Three different atoms in a one-dimensional trap

Atoms A, B and C of masses 2, 6 and 1 move on a continuous line, each in a harmonic trap with ħ = ω = 1. Pairs repel by gδ(x − x′), with g(AB) = 2, g(AC) = 2 and g(BC) = 10. E is the second level of even parity of the internal motion, without the centre of mass's ½.

Bounds are rounded outwards (lower ones down, upper ones up). Gaps come from the printed numbers.

In mass-scaled coordinates this is a plane oscillator, where a pair of reduced mass μ makes a δ line of strength γ = g√μ: 2√(3/2) = 2.4495 for AB, 2√(2/3) = 1.6330 for AC and 10√(6/7) = 9.2582 for BC. Each ordering fills a wedge of angle φ, with cos²φ = (3/2) × (2/3)/2² = 1/4 (60.00°) for BAC, cos²φ = (3/2) × (6/7)/6² = 1/28 (79.11°) for ABC and cos²φ = (2/3) × (6/7)/1² = 4/7 (40.89°) for ACB. Free levels are 1, 3, 3, 3, 5, 5, 5, 5, …, and hard cores on all three pairs give 1 + 180°/60.00° in BAC, so 3 ≤ E ≤ 4.

In the free states with (2, 0), (1, 1) and (0, 2) quanta along and across AB, √π V = 2.4495 × [[1, 0, 0], [0, 0, 0], [0, 0, 1/2]] + 1.6330 × [[11/32, −0.0765, 9/32], [−0.0765, 9/16, 0.3827], [9/32, 0.3827, 19/32]] + 9.2582 × [[0.4662, 0.1172, 0.0517], [0.1172, 0.1033, −0.2484], [0.0517, −0.2484, 0.9305]] ≈ [[7.327, 0.960, 0.938], [0.960, 1.875, −1.675], [0.938, −1.675, 10.809]], with eigenvalues 1.362, 7.388 and 11.261, so first order estimates 3 + 1.362/√π = 3.768.

Weinstein weakens each line by letting it act on only n Hermite modes. With G their free resolvent, each negative eigenvalue of 1/γ + G(ε) is a level lifted above ε. Take ε = 3.15 and the mode exp(−x²/2), which leaves 2.65 for the motion across. On one line G = Γ(−1.075)/2Γ(−0.575) = −1.7944. Between lines √π G = Σⱼ C(2j, j) 4⁻ʲ cos²ʲφ/(2j + 1 − ε):
AB and AC: −1/2.15 − (1/8)/0.15 + (3/128)/1.85 + (5/1024)/3.85 + 0.00107/5.85 + …, so the whole series gives G = −0.7246
AB and BC: −1/2.15 − (1/56)/0.15 + (3/6272)/1.85 + 1.42×10⁻⁵/3.85 + 4.45×10⁻⁷/5.85 + …, so G = −0.3294
AC and BC: −1/2.15 − (2/7)/0.15 + (6/49)/1.85 + (20/343)/3.85 + (10/343)/5.85 + …, so G = −1.2865.
On AB, AC and BC, 1/γ + G = [[0.4082 − 1.7944, −0.7246, −0.3294], [−0.7246, 0.6124 − 1.7944, −1.2865], [−0.3294, −1.2865, 0.1080 − 1.7944]], with eigenvalues −3.06, −1.18 and −0.019. Of four free levels under 3.15, one can stay, so E ≥ 3.15. At 3.2, [[−0.906, −0.601, −0.307], [−0.601, −0.702, −1.011], [−0.307, −1.011, −1.206]] lifts two of four, too few.

Rayleigh–Ritz with polynomials in each wedge's polar coordinates gives upper bounds. Gaps are relative to the shift from 3, about 0.388.
n | trial functions | lower | upper | gap | time
1 | hard cores | 3.15 | 4.00 | 219% | 0.11 s
2 | 19 | 3.386 | 3.408 | 5.7% | 0.13 s
4 | 61 | 3.38820 | 3.38847 | 0.070% | 0.15 s
8 | 127 | 3.388375 | 3.388437 | 0.016% | 0.25 s
16 | 271 | 3.388417 | 3.388436 | 0.0049% | 0.45 s
32 | 433 | 3.3884296 | 3.3884358 | 0.0016% | 0.92 s
So 3.3884296 ≤ E ≤ 3.3884358. Eight modes give 3.364 without AB (whose trial ⟨V⟩ is 0.020), 3.094 without AC (whose trial ⟨V⟩ is 0.225) and 3.357 without BC (whose trial ⟨V⟩ is 0.002).

The same methods enclose the other low levels of this symmetry.
level | free | bounds (lower at n = 8) | all cores hard
lowest | 1 | [2.8253, 2.8267] | 1 + 180°/79.11° ≈ 3.275 in ABC
third | 3 | [4.551110, 4.551188] | 3 + 180°/79.11° ≈ 5.275 in ABC
fourth | 3 | [4.7190, 4.7234] | 1 + 180°/40.89° ≈ 5.402 in ACB
fifth | 5 | [5.260627, 5.260639] | 1 + 360°/79.11° ≈ 5.551 in ABC
sixth | 5 | [5.35838, 5.35854] | 3 + 180°/60.00° ≈ 6.000 in BAC

Scaling all couplings:
g(AB), g(AC), g(BC) | lower at n = 16 | upper
0.2, 0.2, 1 | 3.0688205 | 3.0688206
1, 1, 5 | 3.2468037 | 3.2468068
4, 4, 20 | 3.585444 | 3.585477
20, 20, 100 | 3.9035011 | 3.9035040